A lower bound from overlapping impurity models for a sawtooth ring of 4 triangles in the Hubbard model

The eight sites have one orbital each, and the 12 bonds are 1–2–3–4, 1–4, 1–5, 1–6, 2–5, 2–7, 3–7, 3–8, 4–6 and 4–8. The Hamiltonian is H = −t Σ hᵢⱼ + U Σ nᵢ↑nᵢ↓, where hᵢⱼ = Σσ (c†ᵢσ cⱼσ + h.c.) hops along a bond. Here t = 1 and U = 1, so energies are in units of t.

We bound E₀, the lowest energy of this finite lattice model with six electrons, by writing H as small impurity models plus free electrons.

Bounds are rounded outwards (lower ones down, upper ones up). Gaps and their percentages come from the printed numbers.

The one-electron levels are −3.236, −1.414 (twice), 0, 1.236, 1.414 (twice) and 2, so six free electrons close a shell below a gap of 1.414. The best determinant found gives −10.9835 and a Lanczos vector of spin 0 over 3136 determinants gives E₀ ≤ −11.0734. The difference, 0.0899, serves as the correlation energy.

Let P be the spin-summed density matrix of free electrons at a temperature τ. For τ = 0.2, the best of seven tried for single sites, the chemical potential is −0.64 and the occupations, each rounded from its full value, are over 1.99, 1.96 (×2), 0.08 and under 0.01 (×4). In P, site i is tied to just one other orbital, its bath fᵢ ∝ Σ Pᵢⱼcⱼ over j ≠ i. Since n↑n↓ = 0.5(n − 1)² + 0.5(n − 1), we take from H, for each site, the two-orbital piece 0.5(nᵢ − 1)² − vΣσ(c†ᵢσfᵢσ + h.c.) + a(nᵢ − 1) + b(Σσ f†ᵢσfᵢσ − 1), with fᵢ normalized. What remains has no interaction, and the lowest energies of all the parts add up to a lower bound, although the fᵢ overlap. A piece's lowest energy is taken over all electron numbers. Below, fᵢ is row i of 100P, rounded and without its smallest entries, for the first of the equivalent sites; v, a and b are tuned; and the slack is the piece's mean in the symmetry-averaged trial state less its bound.

sites | fᵢ ∝ | v | a | b | energy ≥ | slack
1, 2, 3, 4 | 57c₅ + 57c₆ + 36c₂ + 36c₄ − 13c₃ − 12c₇ − 12c₈ | 0.97 | 1.23 | 0.81 | −1.7409 | 0.005
5, 6, 7, 8 | 57c₁ + 57c₂ − 33c₈ − 12c₃ − 12c₄ + 12c₆ + 12c₇ | 0.45 | 0.84 | 0.31 | −0.7753 | 0.011

The 8 pieces add up to at least −10.0648. H's one-body matrix less theirs has eigenvalues e = −3.338, −1.544 (twice), −1.531 (twice), −1.165 (twice) and −0.944, and the remainder is Σ e(n − 1) over those orbitals, plus (U/2)(6 − 8) = −1. With 6 electrons Σ e(n − 1) is at least −0.091, so E₀ ≥ −1 − 0.091 − 10.0648 = −11.1558. The 8 pieces' slacks add up to 0.064, which is 78% of the 0.0824 between this and the upper bound. The pieces take so much hopping that the gap at the Fermi level shrinks from 1.414 to 0.013 in the remainder.

With P unrounded, τ sets how far the baths reach. A piece can also be a bond with its baths (orthogonalized to it and each other), any one-body terms and tuned shares of U. Each bound is found and verified in about 0.06 s for sites and 0.2 s for bonds, and gaps are shares of the correlation energy.

τ | neighbours' share of Σ Pᵢⱼ², i ≠ j | E₀ ≥ from 8 sites | gap | E₀ ≥ from 12 bonds | gap
0.1 | 86% | −11.1421 | 76% | −11.1151 | 46%
0.2 | 88% | −11.1373 | 71% | −11.1142 | 45%
0.3 | 91% | −11.1398 | 74% | −11.1181 | 50%
0.5 | 96% | −11.2161 | 159% | −11.1285 | 61%
0.7 | 98% | −11.3014 | 254% | −11.1406 | 75%
1 | 99% | −11.3752 | 336% | −11.1589 | 95%
2 | 99.9% | −11.4828 | 455% | −11.1890 | 129%

At τ = 0.2, the 20 connected triples with their baths (up to six orbitals, 16 s) give E₀ ≥ −11.0804, a gap of 7.8%. Without baths, the bounds and gaps are −12.1292 (1174%) for sites, −11.8573 (872%) for bonds, −11.4306 (397%) for triples and −11.2437 (189%) for connected sets of four. At best, −11.0804 ≤ E₀ ≤ −11.0734. At other U, the best of those temperatures give:

U | best determinant | E₀ ≤ | τ | E₀ ≥ from sites | gap | τ | E₀ ≥ from bonds | gap
0.5 | −11.5552 | −11.5778 | 0.2 | −11.5949 | 76% | 0.1 | −11.5886 | 48%
2 | −9.844 | −10.197 | 0.3 | −10.415 | 62% | 0.3 | −10.342 | 41%
4 | −7.693 | −8.900 | 0.5 | −9.527 | 52% | 1 | −9.319 | 35%
8 | −5.575 | −7.477 | 0.7 | −8.877 | 74% | 1 | −8.236 | 40%